A stack of three layers of electrons and holes

Fermions with the Coulomb interaction fill parallel planes, each with density 1/(πr_s²) and a neutralizing background in that plane, with no tunnelling. In Hartree units, we bound the ground-state energy per particle, ε, for d = 2, 5 and 8.

Layer | Height z | Charge | r_s | Flavours | Principal masses
1 | 0 | −1 | 4 | 2 | 5, 25
2 | d | −1 | 8 | 2 | 1, 9
3 | 2d | 1 | 4 | 2 | 1, 5

Bounds on ε are rounded outwards (lower ones down, upper ones up). Gaps and the trial's gain come from the printed numbers.

A layer with ν flavours has kinetic energy at least t = 1/(ν m r_s²), and its Fermi sea has the exchange energy −8/(3π√ν r_s), with m the masses' geometric mean and exchange reduced by the ellipse. From above, each layer is independently a sea, a polarized sea or a crystal (a polarized determinant of Gaussians on a triangular lattice). Let x be its share of the particles.

Layer | Share x | t | Exchange | Best state | Kinetic | Potential
1 | 4/9 | 0.00280 | −0.144 | crystal | 0.0208 | −0.2569
2 | 1/9 | 0.00260 | −0.0697 | crystal | 0.0174 | −0.1243
3 | 4/9 | 0.01398 | −0.144 | crystal | 0.0476 | −0.2296
So Σxt = 0.0077 and ε ≤ −0.197.

From below (Onsager, Lieb–Narnhofer), smear each charge of layer i, and its background, over a ball of radius Rᵢ, and let zᵢⱼ be the layers' distances. By Newton's theorem that can only lower repulsion, and leaves attraction alone if Rᵢ + Rⱼ ≤ zᵢⱼ. The smeared energy is positive, once the self-energies 3x/(5R) are added. A sheet's potential is −2πn|z|, so unsmearing the backgrounds costs xᵢ⟨|zᵢⱼ + h − h′| − zᵢⱼ⟩/r_s,j² for each ordered pair of layers, h and h′ being heights in their balls. Within a layer that's 18xR/(35r_s²). For hollow shells 3/5 and 18/35 become 1/2 and 2/3.

d = 2 | 1 | 2 | 3
R | 2.72 | 0.72 | 1.28
R/r_s | 0.68 | 0.090 | 0.32
self-energy | 0.0980 | 0.0926 | 0.2083
own background | 0.0389 | 0.0006 | 0.0183
Opposite charges about touch for 1–3 (2.72 + 1.28 ≤ 4) and 2–3 (0.72 + 1.28 ≤ 2). The overlap 1–2 (2.72 + 0.72 > 2) costs 0.0005. So ε ≥ 0.0077 − 0.3989 − 0.0578 − 0.0005, which certifies −0.450.

d = 5 | 1 | 2 | 3
R | 4.3 | 2 | 3
R/r_s | 1.1 | 0.25 | 0.75
self-energy | 0.0620 | 0.0333 | 0.0889
own background | 0.0614 | 0.0018 | 0.0429
Opposite charges about touch for 2–3 (2 + 3 ≤ 5). The overlap 1–2 costs less than 0.0001. So ε ≥ 0.0077 − 0.1842 − 0.1061 − 0.0001, which certifies −0.283.

d = 8 | 1 | 2 | 3
R | 4.3 | 4.1 | 3.9
R/r_s | 1.1 | 0.51 | 0.98
self-energy | 0.0620 | 0.0163 | 0.0684
own background | 0.0614 | 0.0037 | 0.0557
Opposite charges about touch for 2–3 (4.1 + 3.9 ≤ 8). The overlap 1–2 costs less than 0.0001. So ε ≥ 0.0077 − 0.1467 − 0.1208 − 0.0001, which certifies −0.260.

ε ≥ | d = 2 | d = 5 | d = 8
equal shells | −0.531 (R = 1) | −0.288 (R = 2.5) | −0.269 (R = 3.6)
unequal shells | −0.402 | −0.280 | −0.267
unequal balls | −0.450 | −0.283 | −0.260
best gap/0.205, the trial's gain over Σxt | 100% | 40% | 31%